Bounds on the charge gap of an acyclic C₁₃H₁₅ non-Kekulé triradical in the Hubbard model

The molecule is C₁₃H₁₅, with the SMILES [CH2]C([CH2])=CC([CH2])=CC=CC=CC=C. Its 13 carbons, numbered in that order, have one π orbital each, and the 12 bonds are 1–2–3, 4–5–6, 7–8–…–13, 2–4 and 5–7. The Hamiltonian is H = −t Σ hᵢⱼ + U Σ nᵢ↑nᵢ↓, where hᵢⱼ = Σσ (c†ᵢσ cⱼσ + h.c.) hops along a bond. Here t = 1 and U = 2, so energies are in units of t.

E(N) is the lowest energy of this finite lattice model with N π electrons and any spin. We bound Δ = E(14) + E(12) − 2E(13), the model's ionization energy less its electron affinity.

Bounds are rounded outwards (lower ones down, upper ones up). Differences and percentages come from the printed numbers.

The Hückel levels are ±2.078, ±1.826, ±1.553, ±1.222, ±0.666 and 0 (three times), so 13 free electrons leave an open shell, with three in the three orbitals at 0. The graph is bipartite, so particle–hole symmetry gives E(14) = E(12) + 2.

energy | N = 12 | N = 13 | N = 14 | second difference
free electrons | −14.690 | −14.690 | −14.690 | 0.000
least interaction energy | 0 | 0 | 2 | 2
best determinant found (upper bounds) | −9.822 | −9.159 | −7.822 | 0.674
matrix-product state (upper bounds) | −10.522 | −9.804 | −8.522 | 0.564

To prove Δ > 0, lower bounds on E(12) and E(14) must add up to more than 2×(−9.804) = −19.608. For each N we minimize ⟨H⟩ over moments for which ⟨A†B⟩ is a positive semidefinite matrix and ⟨A†(Σnᵢ − N)⟩ = 0, averaging over the symmetry (1↔3), and verify the dual solution in interval arithmetic. For N = 13 every multiplet has a member with total Sᶻ = ½, so that is fixed too. Rung 0 draws A and B from 1, cᵢσ, nᵢ, nᵢ↑nᵢ↓, cᵢ↑cᵢ↓ and the spins Sᵢ, and each later rung adds a family, all together with adjoints, spin-rotated images and i ↔ j.

rung | added | most moments | seconds | E(12) ≥ | E(13) ≥ | E(14) ≥ | Δ ≥ | Δ ≤
0 | – | 559 | 0.8 | −14.690 | −14.690 | −12.690 | −7.772 | 10.336
1 | nᵢ↓cᵢ↑ on the 13 atoms | 759 | 1.3 | −11.389 | −10.589 | −9.389 | −1.170 | 2.134
2 | Sᶻᵢcⱼ↑ + S⁻ᵢcⱼ↓ on the 12 bonds | 1438 | 6.4 | −10.932 | −10.109 | −8.932 | −0.256 | 1.174
3 | Sᶻᵢcₖ↑ + S⁻ᵢcₖ↓ on the 13 pairs i, k two bonds apart | 2601 | 24 | −10.749 | −9.996 | −8.749 | 0.110 | 0.948
4 | c†ⱼ↓cᵢ↑cᵢ↓ on the 12 bonds | 4012 | 77 | −10.735 | −9.988 | −8.735 | 0.138 | 0.932

Rung 3 is the first to prove Δ > 0. By the last, 13 electrons are favoured over both 12 and 14 for every chemical potential between −9.804 + 10.735 = 0.931 and −8.735 + 9.804 = 1.069. The last brackets on the three energies are 0.213, 0.184 and 0.213 wide, which makes that on Δ 0.794 wide, or 141% of the trial states' |Δ|.

Rung 3 gives these bounds when it is told less about the sector.

rung 3 with | E(12) ≥ | E(13) ≥ | E(14) ≥ | Δ ≥ | Δ ≤
no condition on Sᶻ | −10.749 | −9.998 | −8.749 | 0.110 | 0.952
only ⟨Σnᵢ⟩ = N | −10.749 | −9.998 | −8.749 | 0.110 | 0.952

These are some of the last rung's uncertified moments, with the symmetry-averaged trial states' in brackets.

moment | N = 12 | N = 13 | N = 14
⟨n₁⟩ | 0.950 (0.990) | 1.000 (1.000) | 1.050 (1.010)
⟨n₂⟩ | 0.954 (0.991) | 1.000 (1.000) | 1.046 (1.009)
⟨n₄⟩ | 0.910 (0.963) | 1.000 (1.000) | 1.090 (1.037)
⟨n₅⟩ | 0.938 (0.962) | 1.000 (1.000) | 1.062 (1.038)
⟨n₆⟩ | 0.925 (0.943) | 1.000 (1.000) | 1.075 (1.057)
⟨n₇⟩ | 0.892 (0.831) | 1.000 (1.000) | 1.108 (1.169)
⟨n₈⟩ | 0.927 (0.927) | 1.000 (1.000) | 1.073 (1.073)
Σ⟨nᵢ↑nᵢ↓⟩ | 1.519 (1.652) | 1.886 (1.965) | 2.519 (2.652)

For other values of U rung 2 gives:

U | E(12) | E(13) | E(14) | Δ ≥ | trial Δ | Δ ≤
1 | [−12.570, −12.383] | [−12.151, −12.008] | [−11.570, −11.383] | −0.124 | 0.250 | 0.536
4 | [−8.723, −7.932] | [−7.258, −6.738] | [−4.723, −3.932] | 0.030 | 1.612 | 2.652
8 | [−6.497, −5.444] | [−4.373, −3.866] | [1.503, 2.554] | 2.738 | 4.842 | 5.856
16 | [−4.873, −3.824] | [−2.331, −2.017] | [11.127, 12.177] | 10.288 | 12.387 | 13.015